Five electrons on a sphere

Five electrons move on a continuous sphere of radius R = 0.2 bohr. In units of R and ħ²/mR², and with angular momenta l, H = Σ½lᵢ² + ΣV over ten pairs, with V = 0.2/r along the chord r. E is the lowest level of symmetry ⁴Pᵉ.

Bounds are rounded outwards (lower ones down, upper ones up); a tiny safety margin can shift even round values. Gaps come from the printed numbers.

Shells l = 0, 1, 2, 3, … have energies 0, 1, 3, 6, … This symmetry first occurs in the configuration sp⁴, and has 1, 1, 1, 7, 2, 2, 7, … multiplets at kinetic energies 4, 5, 7, 8, 9, 10, 11, … So r ≤ 2 gives E ≥ 4 + 10 × 0.1 = 5.

In Legendre polynomials 1/r = ΣPₖ and r = 4/3 − (4/5)P₁ − (4/21)P₂ − … By exchange symmetry and angular momentum J, that state and the first of some other symmetries have these numbers of pairs.
pair | J | ⟨1/r⟩ = ⟨P₀⟩ + ⟨P₁⟩ + … | ⟨r⟩ | ⁴Pᵉ | ²Pᵉ | ²Sᵉ | ²Dᵉ
sp, antisymmetric | 1 | 1 − 1/3 = 2/3 | 8/5 | 7/2 | 2 | 3 | 3
sp, symmetric | 1 | 1 + 1/3 = 4/3 | 16/15 | 1/2 | 2 | 1 | 1
p², antisymmetric | 1 | 1 + 0 − 1/5 = 4/5 | 48/35 | 4 | 4 | 3 | 3
p², symmetric | 0 | 1 + 0 + 2/5 = 7/5 | 44/35 | 1/3 | 1/3 | 4/3 | 1/3
p², symmetric | 2 | 1 + 0 + 1/25 = 26/25 | 232/175 | 5/3 | 5/3 | 5/3 | 8/3
For ⁴Pᵉ, first order is 4 + 0.2 × (2.3333 + 0.6667 + 3.2000 + 0.4667 + 1.7333), so E ≤ 5.681. Bazley's V ≥ Π(ΠV⁻¹Π)⁻¹Π, with Π projecting on this configuration, puts 1/⟨r⟩ for ⟨1/r⟩, giving 4 + 0.2 × (2.1875 + 0.4688 + 2.9167 + 0.2652 + 1.2572) ≈ 5.419, but the untouched levels start at 5, so only that much is proved.

Projecting V + c on all products under a kinetic cut leaves the others above cut − 10c. For example 1/(V + 1.5) ≈ 0.594 − 0.0554P₁ − 0.0451P₂ − 0.0379P₃ − … Against Rayleigh–Ritz there, relative to the Coulomb shift 1.66:
cut | multiplets | c | lower | upper | gap | time
8 | 3 | 0.2 | 5.545 | 5.671 | 7.6% | 40 ms
11 | 14 | 0.5 | 5.602 | 5.663 | 3.7% | 0.13 s
13 | 30 | 0.7 | 5.612 | 5.662 | 3.0% | 0.31 s
17 | 81 | 1.1 | 5.626 | 5.661 | 2.1% | 0.77 s
21 | 182 | 1.5 | 5.631 | 5.660 | 1.7% | 2.5 s
At the last cut c = 0 would give 5.600. Altogether 5.631 ≤ E ≤ 5.660. In the trial state's main configurations, the projected (and trial) state has weight 0.993 (0.990) in sp⁴, 0.006 (0.007) in s²p²d and 0.001 (0.002) in sp²d², and its pairs average P₁ ≈ −0.113 (−0.114), P₂ ≈ −0.064 (−0.064) and P₃ ≈ −0.0001 (−0.001).

The same method encloses those other symmetries' lowest levels.
symmetry | first in | first order | lowest level | against E
²Pᵉ | sp⁴ | 4 + 0.2 × (1.3333 + 2.6667 + 3.2000 + 0.4667 + 1.7333) ≈ 5.880 | [5.789, 5.849] | 0.129 to 0.218 above
²Sᵉ | sp⁴ | 4 + 0.2 × (2.0000 + 1.3333 + 2.4000 + 1.8667 + 1.7333) ≈ 5.867 | [5.770, 5.840] | 0.110 to 0.209 above
²Dᵉ | sp⁴ | 4 + 0.2 × (2.0000 + 1.3333 + 2.4000 + 0.4667 + 2.7733) ≈ 5.795 | [5.713, 5.764] | 0.053 to 0.133 above